Temple and Schur bounds for Mn₃Cu as a triangle with a dangling site

Sites 1, 2, 4 are Mn²⁺ (s = 5/2); site 3 is Cu²⁺ (s = 1/2). H = Σ J Sᵢ·Sⱼ over 4 bonds (model values, cm⁻¹):
J = 35 on 2–3
J = 30 on 1–3, 3–4
J = 3 on 1–2
Bound E(S), the lowest energy of total spin S, and find the ground state's spin.

Bounds are rounded outwards (lower ones down, upper ones up), and the squared elements w and the terms of Schur's sum are rounded up. Errors and differences come from the printed numbers.

With S(…) summing spins, H is H₀ = 3 S₁·S₂ + 30 S(1,2,4)·S₃ plus V = 5 S₂·S₃. If S(1,2) and S(1,2,4) have spins a and b, H₀ has Kambe's levels ε = 1.5 a(a+1) − 15 b(b+1) + 15 S(S+1) − 37.5. Also 5 S₂·S₃ ≥ −5×(1/2)×(5/2 + 1) = −8.75.

By Weyl, a sector's nth level is at least its nth ε − 8.75; ρ is this bound for n = 2. Its first Kambe state has ⟨H⟩ = η ≥ E, where each bond of V adds J × projection factors × the dot product of the groups it joins. V's squared elements w to other states follow from 6j symbols, and only nonzero ones are listed. Temple gives E ≥ η − Σw/(ρ − η) if η < ρ. The Schur complement gives E ≥ L if L < ρ and Σ w/(ε − 8.75 − L) ≤ η − L.

S = 7, 3 multiplets: (a, b) = (5, 15/2) at ε = −108.75, (4, 13/2) at 101.25, (5, 13/2) at 116.25.
  η = −108.75 + 5×(1/3)×(−17/4) = −695/6, between −115.83334 and −115.83333, and ρ = 92.5.
  To (4, 13/2) at 101.25: w = 5²×2/3 < 16.67
  To (5, 13/2) at 116.25: w = 5²×2/9 < 5.556
  Temple: E ≥ −115.83334 − 22.226/208.33333 ≥ −115.9401.
  Schur: L = −115.9382 works, as 16.67/208.4382 + 5.556/223.4382 ≤ 0.07998 + 0.02487 = 0.10485 ≤ 0.10486.

S = 6, 5 multiplets: (a, b) = (4, 13/2) at ε = −108.75, (5, 13/2) at −93.75, (3, 11/2) at 74.25, (4, 11/2) at 86.25, …
  η = −108.75 + 5×(4/13)×(−15/4) = −5955/52, between −114.51924 and −114.51923, and ρ = −102.5.
  To (5, 13/2) at −93.75: w = 5²×75/2704 < 0.6935
  To (3, 11/2) at 74.25: w = 5²×140/117 < 29.92
  To (4, 11/2) at 86.25: w = 5²×35/169 < 5.178
  To (5, 11/2) at 101.25: w = 5²×5/3042 < 0.0411
  Temple: E ≥ −114.51924 − 35.8326/12.01923 ≥ −117.5006.
  Schur: L = −114.7689 works, as 0.6935/12.2689 + 29.92/180.2689 + 5.178/192.2689 + 0.0411/207.2689 ≤ 0.05653 + 0.16598 + 0.02694 + 0.0002 = 0.24965 ≤ 0.24966.

Diagonalization certifies −115.93196 ≤ E(7) ≤ −115.93195. Errors from that upper end, relative to η − E ≈ −115.83333 + 115.93195 = 0.09862, with Schur and Ritz keeping the lowest Kambe states exactly:
  Weyl: ≥ −117.5 (1590%)
  Temple: ≥ −115.9401 (8.3%)
  1 state: ≥ −115.9382 (6.3%), ≤ −115.83333 (100%)
  2 states: ≥ −115.9335 (1.6%), ≤ −115.9083 (24%)
Second-order perturbation theory, −115.83333 − 16.67/210 − 5.556/225 ≈ −115.9374, is too low by 5.5% of η − E.

For other spins Weyl gives E(5) ≥ −114.5 from (3, 11/2), E(4) ≥ −108.5 from (2, 9/2), E(3) ≥ −99.5 from (1, 7/2), and no less for the rest. So S = 7 is lowest, by between −114.7689 + 115.93195 = 1.16305 and −114.51923 + 115.93196 = 1.41273 cm⁻¹.